Free energy of a sixteen-vertex model on the square lattice

Each edge of the infinite square lattice is empty (0) or carries a bond (1). A vertex has Boltzmann weight 1 with no bond, two bonds in line, three bonds or four bonds; 2 with one bond or two bonds at a right angle. Bound κ = lim Z^(1/N), where Z sums these weights on a rectangle of N vertices, with the outgoing edges free. The free energy per vertex is −kT ln κ.

Bounds are rounded outwards (lower ones down, upper ones up). Gaps and percentages come from the printed numbers.

Let λₙ and μₙ be the growth factors of Z per row on an open strip and on a cylinder, with rows of n vertices. Building Z column by column instead uses a matrix S that is symmetric, because the weights are mirror symmetric. Rayleigh's principle for S, with half of a strip as trial vector, gives κ^(n−m) ≥ λₙ/λₘ for even m < n, and tr Sⁿ gives κⁿ ≤ μₙ for even n (Calkin–Wilf).

Each growth factor is the top eigenvalue of a transfer matrix T, in which a row stands for the n edges that lead to the next. Rows equivalent under spatial symmetry form one class. Entry (i, j) sums the weights of all rows of class j that can follow one of class i.

With no vertices a row is one free edge, so λ₀ = 2.
Strip of 1, on 0, 1: T = [6 7; 7 4], so λ₁ = 5 + 5√2 ≈ 12.071.
Strip of 2, on 00, 01, 11: T = [18 42 25; 21 37 14; 25 28 8] has the characteristic factor x³ − 63x² − 793x + 2509, so λ₂ ≈ 73.345.
Cylinder of 2, joined both ways round, on 00, 01, 11: T = [10 22 13; 11 19 7; 13 14 4] has the characteristic factor x³ − 33x² − 203x + 395, so μ₂ ≈ 38.061.
Strip of 3, on 000, 001, 010, 011, 101, 111: T = [54 126 63 150 73 89; 63 109 75 131 42 50; 63 150 36 84 89 49; 75 131 42 73 50 28; 73 84 89 100 24 28; 89 100 49 56 28 16] maps (9, 8, 8, 7, 7, 6) to (4093, 3550, 3560, 3088, 3077, 2677), so 3077/7 ≤ λ₃ ≤ 4093/9. Numerically, λ₃ ≈ 445.12.
Cylinder of 3, on 000, 001, 011, 111: T = [26 93 111 45; 31 92 87 25; 37 87 62 14; 45 75 42 8] maps (9, 8, 7, 6) to (2025, 1774, 1547, 1347), so 1547/7 ≤ μ₃ ≤ 2025/9. Numerically, μ₃ ≈ 222.31.
Strip of 4, on 0000, 0001, 0010, 0011, 0101, 0110, 0111, 1001, 1011, 1111: T = [162 378 378 450 438 225 534 221 522 317; 189 329 444 387 387 267 467 126 296 178; 189 444 333 393 393 126 297 261 464 175; 225 387 393 389 297 147 259 146 262 100; 219 387 393 297 389 150 259 150 262 98; 225 534 252 294 300 72 168 317 350 98; 267 467 297 259 259 84 146 178 198 56; 221 252 522 292 300 317 356 72 168 100; 261 296 464 262 262 175 198 84 148 56; 317 356 350 200 196 98 112 100 112 32] maps (33, 29, 29, 25, 25, 25, 22, 25, 22, 19) to (89875, 77997, 78162, 67882, 67821, 68052, 59099, 67692, 58904, 51321), so 58904/22 ≤ λ₄ ≤ 89875/33. Numerically, λ₄ ≈ 2701.9.
Cylinder of 4, on 0000, 0001, 0011, 0101, 0111, 1111: T = [82 380 452 218 532 161; 95 389 392 196 384 89; 113 392 343 150 262 50; 109 392 300 197 262 49; 133 384 262 131 173 28; 161 356 200 98 112 16] maps (44, 38, 33, 33, 29, 25) to (59611, 51727, 44985, 44916, 39130, 34094), so 39130/29 ≤ μ₄ ≤ 34094/25. Numerically, μ₄ ≈ 1358.9.

Each eigenvalue lies between a Rayleigh quotient and the largest ratio (Tv)ᵢ/vᵢ of a positive vector (Collatz–Wielandt), and what follows uses those enclosures unrounded, or the exact values. The table takes the best m, and gives the least gap so far in ln κ over the estimated entropy, Δ ≈ 1.32 per vertex.
n | m | κ ≥ | κ ≤ | gap/Δ | time
1 | 0 | 6.0355 | – | – | <0.01 s
2 | 0 | 6.0558 | 6.1694 | 1.4% | <0.01 s
3 | 2 | 6.0687 | – | 1.2% | <0.01 s
4 | 2 | 6.0694 | 6.0716 | 0.027% | <0.01 s
5 | 4 | 6.0698 | – | 0.022% | <0.01 s
6 | 4 | 6.069873 | 6.069925 | 0.00065% | <0.01 s
7 | 6 | 6.069887 | – | 0.00047% | <0.01 s
8 | 6 | 6.0698883 | 6.0698898 | 1.9×10⁻⁵% | <0.01 s
9 | 8 | 6.06988884 | – | 1.2×10⁻⁵% | <0.01 s
10 | 8 | 6.069888872 | 6.069888911 | 4.9×10⁻⁷% | 0.02 s

Parity matters here: λ₂/λ₁ = 6.0761 exceeds κ and μ₃^(1/3) = 6.058 is below κ. In ln κ, the row n = 4 lies 0.0061% of Δ below the best lower bound and 0.021% above the best upper one, whereas the naive λ₄^(1/4) = 7.210 lies 13% above the upper.

Altogether 1.8033402971 ≤ ln κ ≤ 1.8033403036. Averaging each vertex weight independently, like Pauling, gives κ ≈ 4 × 24/16 = 6.0000, whose logarithm lies 0.88% of Δ below the lower bound.